Bounds on the magnetization curve of the spin-1 Heisenberg antiferromagnet on the Shastry–Sutherland lattice, J = (1/2, 1)

Spins 1 sit on the infinite Shastry–Sutherland lattice (a square lattice with orthogonal diagonal dimers, equivalent to the tiling 3².4.3.4). Its 2D cell has four sites (A1 to A4), and A2(−1,0) is A2 shifted by (−1,0) cells. Each cell's ten bonds form two symmetry classes:
class 1, J₁ = 1/2: A1–A2, A1–A2(−1,0), A1–A3, A1–A3(0,1), A2–A4, A2–A4(0,1), A3–A4, A3–A4(−1,0) (making a connected net)
class 2, J₂ = 1: A1–A4(−1,1), A2–A3 (making dimers)
H = Σ J Sᵢ·Sⱼ − h Σ Sᶻᵢ counts each bond once, with ħ = 1. Bound the ground-state energy per site e at every h ≥ 0, and the field h* at which all spins become polarized.

Decimal bounds and ranges are rounded outwards (lower ends down, upper ends up). Gaps come from the rounded bounds.

Let c₁, c₂ be the mean of ⟨S·S⟩ over each class, and m that of ⟨Sᶻ⟩. Then e = c₁ + (1/2)c₂ − hm. A piece with total spin T has Tᶻ ≤ T, so any rising line under its levels, plotted against T, is an operator inequality in Tᶻ. Averaged over the piece's symmetry copies, it holds for these means in any state. S₁, S₂, … are a piece's spins as listed, and a sum of spins shares its letter with its quantum number.

The bond A1–A2 has levels −2, −1, 1 at T = 0, 1, 2, so c₁ ≥ max[−2, 2m − 2, 4m − 3].
The bond A1–A4(−1,1) likewise gives c₂ ≥ max[−2, 2m − 2, 4m − 3].
(a) On the triangle {A1, A2, A3}, T = S₁+S₂+S₃ gives S₁·S₂ + S₁·S₃ + S₂·S₃ = (1/2)T(T+1) − 3. Its lowest level for each T is −3, −2, 0, 3 at T = 0, 1, 2, 3, and Tᶻ averages to 3m. So
  2c₁ + c₂ ≥ max[−3, 3m − 3, 6m − 4, 9m − 6].

Minimizing e under these, with c₁ ≤ 1, c₂ ≤ 1 and |m| ≤ 1, gives a broken line:
h | optimal c₁, c₂ | optimal m | e ≥
0 to 3/2 | −1/2, −2 | 0 | −3/2
3/2 to 3 | −1/3, −4/3 | 1/3 | −1 − (1/3)h
3 to 9/2 | 1/6, −1/3 | 2/3 | −(2/3)h
above 9/2 | 1, 1 | 1 | 3/2 − h
As e is concave in h, and its slope is at least −1, only the corners need proof, each by a positive combination of the inequalities:
  h = 0: e = (1/2)(2c₁ + c₂) ≥ −3/2
  h = 3/2: e = (1/2)(2c₁ + c₂ − 3m) ≥ −3/2
  h = 3: e = (1/2)(2c₁ + c₂ − 6m) ≥ −2
  h = 9/2: e = (1/2)(2c₁ + c₂ − 9m) ≥ −3

Trial states give upper bounds. In the cone state the spins have azimuth 0° at A1, 120° at A2, 240° at A3, 0° at A4, advancing by 0° and 240° per cell along the axes, and one polar angle θ. So e ≤ −(3/4) sin²θ + (3/2) cos²θ − h cos θ, which is least at cos θ = (2/9)h, up to 1.
State 1 has each class-2 bond at its lowest level with T = Tᶻ = 0: c₁ = 0, c₂ = −2 and m = 0, so e ≤ −1.
State 2 has each class-2 bond at its lowest level with T = Tᶻ = 1: c₁ = 1/4, c₂ = −1 and m = 1/2, so e ≤ −1/4 − (1/2)h.
State 3 has all spins up: c₁ = 1, c₂ = 1 and m = 1, so e ≤ 3/2 − h.

The pieces are added one at a time below. Gaps are relative to 1.000, the size of the trial energy at h = 0. The last column is what the inequalities allow once e is at most the trial energy, before that is rounded.
h | e ≥ from bonds | with (a) | e ≤ | gap | m over its saturated value
0 | −3.000 | −1.500 | −1.000 (state 1) | 50% | ≤ 0.34
1 | −3.000 | −1.500 | −1.000 (state 1) | 50% | ≤ 0.50
2 | −3.000 | −1.667 | −1.250 (state 2) | 42% | ≤ 0.70
3 | −3.000 | −2.000 | −1.750 (state 2) | 25% | 0.16 to 0.84
4 | −3.500 | −2.667 | −2.527 (cone) | 14% | 0.52 to 0.95

Above h = 9/2 the lower bound equals the polarized state's energy, so h* ≤ 9/2 = 4.5. The cone is lower than that state up to h = 9/2. So h* = 9/2 exactly.